Handy–Bessis bounds for a linear rotor in the potential −20 cos θ − 6 cos²θ + 50 cos⁶θ, with M = 0

A linear rigid rotor at an angle θ to a field has H = J² + V, with V = −20 cos θ − 6 cos²θ + 50 cos⁶θ, in units of its rotational constant. Its angular momentum about the field is M = 0, and J is not truncated. Bound the lowest level of this sector, E₀.

Bounds, including derived ones, are rounded outwards (lower ones down, upper ones up). Widths and widening factors come from the printed numbers.

Let z = cos θ, with a prime for d/dz. The lowest state has no node, so μₜ = ∫zᵗψ dz are the moments of a positive measure. For a test function h, (H − E)h = R with
  R = (z² − 1)h″ + 2zh′ + (50z⁶ − 6z² − 20z − E)h.
At E = E₀, ∫Rψ dz = 0. Taking h = zᵗ gives
  50μₜ₊₆ − 6μₜ₊₂ − 20μₜ₊₁ + [t(t + 1) − E]μₜ − t(t − 1)μₜ₋₂ = 0
With μ₀ = 1, in terms of E, μ₁, μ₂, μ₃, μ₄ and μ₅,
  μ₆ = 0.02E + 0.4μ₁ + 0.12μ₂
  μ₇ = −0.04μ₁ + 0.02Eμ₁ + 0.4μ₂ + 0.12μ₃
  μ₈ = 0.04 − 0.12μ₂ + 0.02Eμ₂ + 0.4μ₃ + 0.12μ₄
  μ₉ = 0.12μ₁ − 0.24μ₃ + 0.02Eμ₃ + 0.4μ₄ + 0.12μ₅

Their Hankel matrix must be positive, also when weighted by 1 − z². For instance,
  μ₄μ₆ − μ₅² = 0.02Eμ₄ + 0.4μ₁μ₄ + 0.12μ₂μ₄ − μ₅² ≥ 0
Where that fails, some h has R > 0, which the integral above forbids at E₀. At E = −8,
  h = −z⁴ − 3z³ + 3z² + 0.6z + 0.83
  h′ = −4z³ − 9z² + 6z + 0.6
  h″ = −12z² − 18z + 6
  R = −50z¹⁰ − 150z⁹ + 150z⁸ + 30z⁷ + 47.5z⁶ + 38z⁵ + 14z⁴ − 123.6z³ + 37.02z² + 7.4z + 0.64
R is positive for −1 < z < 1, with minimum 0.094 at z ≈ 0.639. As h > 0 too, the local energy E + R/h exceeds E, and E₀ > −8 (Barta).
At E = −5.7,
  h = z⁸ − 1.2z⁶ − 0.5z⁵ − 0.2z⁴ − 0.01z³ + 0.434z² + 0.415z + 0.16
  h′ = 8z⁷ − 7.2z⁵ − 2.5z⁴ − 0.8z³ − 0.03z² + 0.868z + 0.415
  h″ = 56z⁶ − 36z⁴ − 10z³ − 2.4z² − 0.06z + 0.868
  R = 50z¹⁴ − 60z¹² − 25z¹¹ − 16z¹⁰ − 20.5z⁹ + 106.6z⁸ + 47.75z⁷ − 94.04z⁶ − 13.79z⁵ + 28.456z⁴ − 1.347z³ − 1.7822z² + 0.0555z + 0.044
R is positive for −1 < z < 1, with minimum 0.0017 at z ≈ 0.658. Also h > 0, so E₀ > −5.7.
At E = −3,
  h = z⁴ − 0.3z² − 0.5z − 0.08
  h′ = 4z³ − 0.6z − 0.5
  h″ = 12z² − 0.6
  R = 50z¹⁰ − 15z⁸ − 25z⁷ − 10z⁶ − 20z⁵ + 24.8z⁴ + 9z³ − 4.22z² − 0.9z + 0.36
R is positive for −1 < z < 1, with minimum 0.070 at z ≈ 0.830. Here h changes sign at z ≈ −0.177 and 0.955. Kept only where h < 0, so that hR < 0, the test function is a trial state of energy below E, so E₀ < −3.
At E = −5.3,
  h = −z⁸ + 1.2z⁶ + 0.45z⁵ + 0.3z⁴ − 0.1z³ − 0.36z² − 0.437z − 0.1336
  h′ = −8z⁷ + 7.2z⁵ + 2.25z⁴ + 1.2z³ − 0.3z² − 0.72z − 0.437
  h″ = −56z⁶ + 36z⁴ + 9z³ + 3.6z² − 0.6z − 0.72
  R = −50z¹⁴ + 60z¹² + 22.5z¹¹ + 21z¹⁰ + 15z⁹ − 102.5z⁸ − 48.55z⁷ + 95.28z⁶ + 10.485z⁵ − 24.25z⁴ − 0.908z³ + 1.8736z² + 0.0819z + 0.01192
R is positive for −1 < z < 1, with minimum 0.0012 at z ≈ 0.497. Here h changes sign at z ≈ −0.410, so E₀ < −5.3.
The table has the best bounds found as more moments are used, each with an exactly checked h. Diagonalization guides the search for E. The interval's width is relative to the first excitation energy in this sector, E₁ − E₀ ≈ 11.3.

moments up to | matrix size | E₀ | width | seconds
z⁶ | 4 | [−11.9, 64.5] | 6.8 | 0.04
z⁸ | 5 | [−10.8, 9.5] | 1.8 | 0.04
z¹⁰ | 6 | [−7.4, −3.6] | 0.34 | 0.03
z¹² | 7 | [−6.8, −4.1] | 0.24 | 0.04
z¹⁴ | 8 | [−5.67, −5.38] | 0.026 | 0.07
z¹⁶ | 9 | [−5.63, −5.45] | 0.016 | 0.07
z²⁰ | 11 | [−5.5488, −5.5438] | 4.4×10⁻⁴ | 0.1
z²⁴ | 13 | [−5.546122, −5.546066] | 5.0×10⁻⁶ | 0.2
z²⁸ | 15 | [−5.5460973, −5.5460956] | 1.5×10⁻⁷ | 0.2

With moments up to z¹⁴: leaving out the matrix weighted by 1 − z² widens the interval to [−5.67, −4.6], by a factor of 3.7.

Let E* be the lowest level for M = 1. With test functions (1 − z²)^(1/2) h,
  R = (z² − 1)h″ + 4zh′ + (50z⁶ − 6z² − 20z + 2 − E)h
  50μₜ₊₆ − 6μₜ₊₂ − 20μₜ₊₁ + [(t + 1)(t + 2) − E]μₜ − t(t − 1)μₜ₋₂ = 0
  μ₆ = −0.04 + 0.02E + 0.4μ₁ + 0.12μ₂
  μ₇ = −0.12μ₁ + 0.02Eμ₁ + 0.4μ₂ + 0.12μ₃
  μ₈ = 0.04 − 0.24μ₂ + 0.02Eμ₂ + 0.4μ₃ + 0.12μ₄
At E = −8,
  h = z² + 2z + 1.5
  h′ = 2z + 2
  h″ = 2
  R = 50z⁸ + 100z⁷ + 75z⁶ − 6z⁴ − 32z³ − 29z² − 2z + 13
R is positive for −1 < z < 1, with minimum 0.80 at z ≈ 0.596. Also h > 0, so E* > −8.
At E = −3,
  h = z⁶ + 20z⁵ + 20z⁴ − 10z³ − 16z² − 14z − 4.2
  h′ = 6z⁵ + 100z⁴ + 80z³ − 30z² − 32z − 14
  h″ = 30z⁴ + 400z³ + 240z² − 60z − 32
  R = 50z¹² + 1000z¹¹ + 1000z¹⁰ − 500z⁹ − 806z⁸ − 840z⁷ − 671z⁶ + 560z⁵ + 926z⁴ − 226z³ − 174.8z² + 18z + 11
R is positive for −1 < z < 1, with minimum 0.56 at z ≈ 0.394. Here h changes sign at z ≈ −0.424, so E* < −3.
Moments up to z²⁸ put E* in [−3.7619205, −3.7619191], and E* − E₀ in [1.7841751, 1.7841782].